Order of two Bloch levels at Γ in a body-centred cubic lattice with space group I4₁32

A particle in the infinite continuum has H = −∇² + V, with

V = −0.3 C₁
C₁ = sin(x + y) + sin(x − y) + cyclic

Lengths are in units of a/2π and energies of (2πħ/a)²/2m, for a cube of side a. Reciprocal vectors G = (h, j, l) have integer entries with h + j + l even, and |G|² = h² + j² + l².

At Bloch vector k = (0, 0, 0), sector A is odd under (x, y, z) → (z + 3π/2, y + π/2, −x + π/2) and (z + π/2, −y + π/2, x + 3π/2). Sector B is odd under (−x + π, y, −z) and (y + 3π/2, x + π/2, −z + π/2). Bound their lowest levels, E_A and E_B, and Δ = E_B − E_A. “+ cyclic” adds the two images, under x → y → z → x, of all the terms before it in its sum.

Bounds are rounded outwards (lower ones down, upper ones up). Percentages and bounds on Δ come from the printed numbers.

Term by term V ≥ −(0.3×6) = −1.8, and subdividing the cell proves V ≥ v = −0.901.

Sector A has symmetrized waves of kinetic energy 2, 4, 4, …, of which seven are needed.

function | kinetic energy t | mean square
f₁ = sin x cos y − sin y cos z | 2 | 1/2
f₂ = cos 2x + cos 2z | 4 | 1
f₃ = cos 2y | 4 | 1/2
f₄ = sin 2x cos y sin z − cos x sin y sin 2z | 6 | 1/4
f₅ = cos x cos 2y sin z | 6 | 1/8
f₆ = cos 2x cos 2y − cos 2y cos 2z | 8 | 1/2
f₇ = sin x cos 3y + sin 3y cos z | 10 | 1/2

C₁f₁ = −(1/2) f₂ + f₃ + f₄ − (1/2) f₆
Vf₁ = 0.15 f₂ − 0.3 f₃ − 0.3 f₄ + 0.15 f₆
C₁f₃ = f₁ + 2 f₅ + f₇
Vf₃ = −0.3 f₁ − 0.6 f₅ − 0.3 f₇

So f₁ has energy θ = 2, and squared couplings (after normalization) w₂ = 0.15²×2 = 0.045, w₃ = 0.3² = 0.09, w₄ = 0.3²/2 = 0.045 and w₆ = 0.15² = 0.0225. Orthogonal to f₁ and f₃, H ≥ t + v ≥ 4 − 0.901 = 3.099. So E = 1.9 is a lower bound if the Schur complement of H − E on f₁ and f₃ is nonnegative. Each other function lowers that by at most the product of its couplings over t + v − E, which leaves 1/2 × [[a, b], [b, c]], with
a = 0.1 − 0.045/1.199 − 0.045/3.199 − 0.0225/5.199 ≥ 0.044
c = 2.1 − 0.09/3.199 − 0.09/7.199 ≥ 2.0593
b = −0.3
As a > 0 and ac ≥ b², E_A ≥ 1.9. From above, f₁ + u f₃ has energy (2 − 0.6 u + 4 u²)/(1 + u²), and u = 0.15 gives E_A ≤ 1.956.

Sector B starts at t = 2, 6, 6, …, of which eight are needed.

function | t | mean square
g₁ = cos x cos z − sin y sin z | 2 | 1/2
g₂ = cos 2x sin y sin z + cos x cos 2y cos z | 6 | 1/4
g₃ = sin 2x cos y cos z − sin x sin 2y sin z | 6 | 1/4
g₄ = cos x sin y cos 2z | 6 | 1/8
g₅ = cos 2x sin 2z + cos 2y sin 2z | 8 | 1/2
g₆ = cos x cos 3z + sin y sin 3z | 10 | 1/2
g₇ = sin 2x sin 2y cos 2z | 12 | 1/8
g₈ = cos 2x sin y sin 3z − cos x cos 2y cos 3z | 14 | 1/4

C₁g₁ = g₃ + 2 g₄ + (1/2) g₅
Vg₁ = −0.3 g₃ − 0.6 g₄ − 0.15 g₅
C₁g₄ = (1/2) g₁ − (1/2) g₂ + (1/2) g₆ + (1/2) g₇ + (1/2) g₈
Vg₄ = −0.15 g₁ + 0.15 g₂ − 0.15 g₆ − 0.15 g₇ − 0.15 g₈

Here θ = 2, and w₃ = 0.3²/2 = 0.045, w₄ = 0.6²/4 = 0.09 and w₅ = 0.15² = 0.0225. Keeping g₁ and g₄, with E = 1.9588 below 6 − 0.901:
a = 0.0412 − 0.045/3.1402 − 0.0225/5.1402 ≥ 0.02249
c = 1.0103 − 0.01125/3.1402 − 0.0225/7.1402 − 0.005625/9.1402 − 0.01125/11.1402 ≥ 1.00194
b = −0.15
As a > 0 and ac ≥ b², E_B ≥ 1.9588. From above, g₁ + u g₄ has energy (2 − 0.3 u + 1.5 u²)/(1 + 0.25 u²), and u = 0.15 gives E_B ≤ 1.9777.

So far 0.0028 ≤ Δ ≤ 0.0777, which already puts A lower. Now let P project on a sector's n functions of least kinetic energy, listed above or not. Ritz's upper bound ignores the rest. Schur's lower bound keeps the couplings to them, but lowers V to −0.901 among them. Aronszajn's lowers W = V + 0.901 ≥ 0 to WP(PWP)⁻¹PW, and also bounds the second level, which Temple's inequality needs.

sector | n | Ritz (upper) | Schur | Aronszajn | Temple | (upper − best lower)/splitting | time
A | 1 | 2.00 | 1.87 | 1.88 | 1.81 | 275% | 4 ms
A | 3 | 1.935 | 1.915 | 1.916 | 1.898 | 44% | 3 ms
A | 7 | 1.91956 | 1.91905 | 1.91906 | 1.91773 | 1.1% | 3 ms
A | 17 | 1.9191089 | 1.9191076 | 1.9191076 | 1.9190997 | 0.0030% | 4 ms
A | 40 | 1.91910772 | 1.91910771 | 1.91910771 | 1.91910771 | 2.3×10⁻⁵% | 6 ms
B | 1 | 2.000 | 1.952 | 1.955 | 1.949 | 103% | 3 ms
B | 4 | 1.9666 | 1.9620 | 1.9620 | 1.9601 | 11% | 4 ms
B | 9 | 1.962734 | 1.962671 | 1.962672 | 1.962549 | 0.14% | 4 ms
B | 20 | 1.96267627 | 1.96267616 | 1.96267616 | 1.96267574 | 0.00025% | 4 ms

Hence 0.04356844 ≤ Δ ≤ 0.04356856, and A is lower. Among all the levels at this k (uncertified), E_A is shared by bands 5 and 6 and E_B is shared by bands 7 to 9.

First-order perturbation theory gives Δ = 0, missing the splitting. Second order gives 2 − 0.135/2 − 0.045/4 − 0.0225/6 ≈ 1.91750 for A, which is provably too low, by about 3.7% of |Δ|. For B it gives 2 − 0.135/4 − 0.0225/6 ≈ 1.96250, which is provably too low, by about 0.40% of |Δ|.

Against E_B ≈ 1.96267617 (from a more precise calculation), at n = 9 the Ritz value, 1.96273325, is 0.00005708 too high and the Schur bound, 1.96267154, is 0.00000463 too low. The omitted part of the state has mean kinetic energy 14.1 and mean potential −0.01 (uncertified), where the bound assumes −0.901. Giving every omitted function the least of their kinetic energies, 14, makes the Schur bound 1.96267119, which multiplies its error by 1.1. Using the floor −1.8 instead makes the Schur bound 1.96266613, which multiplies its error by 2.2.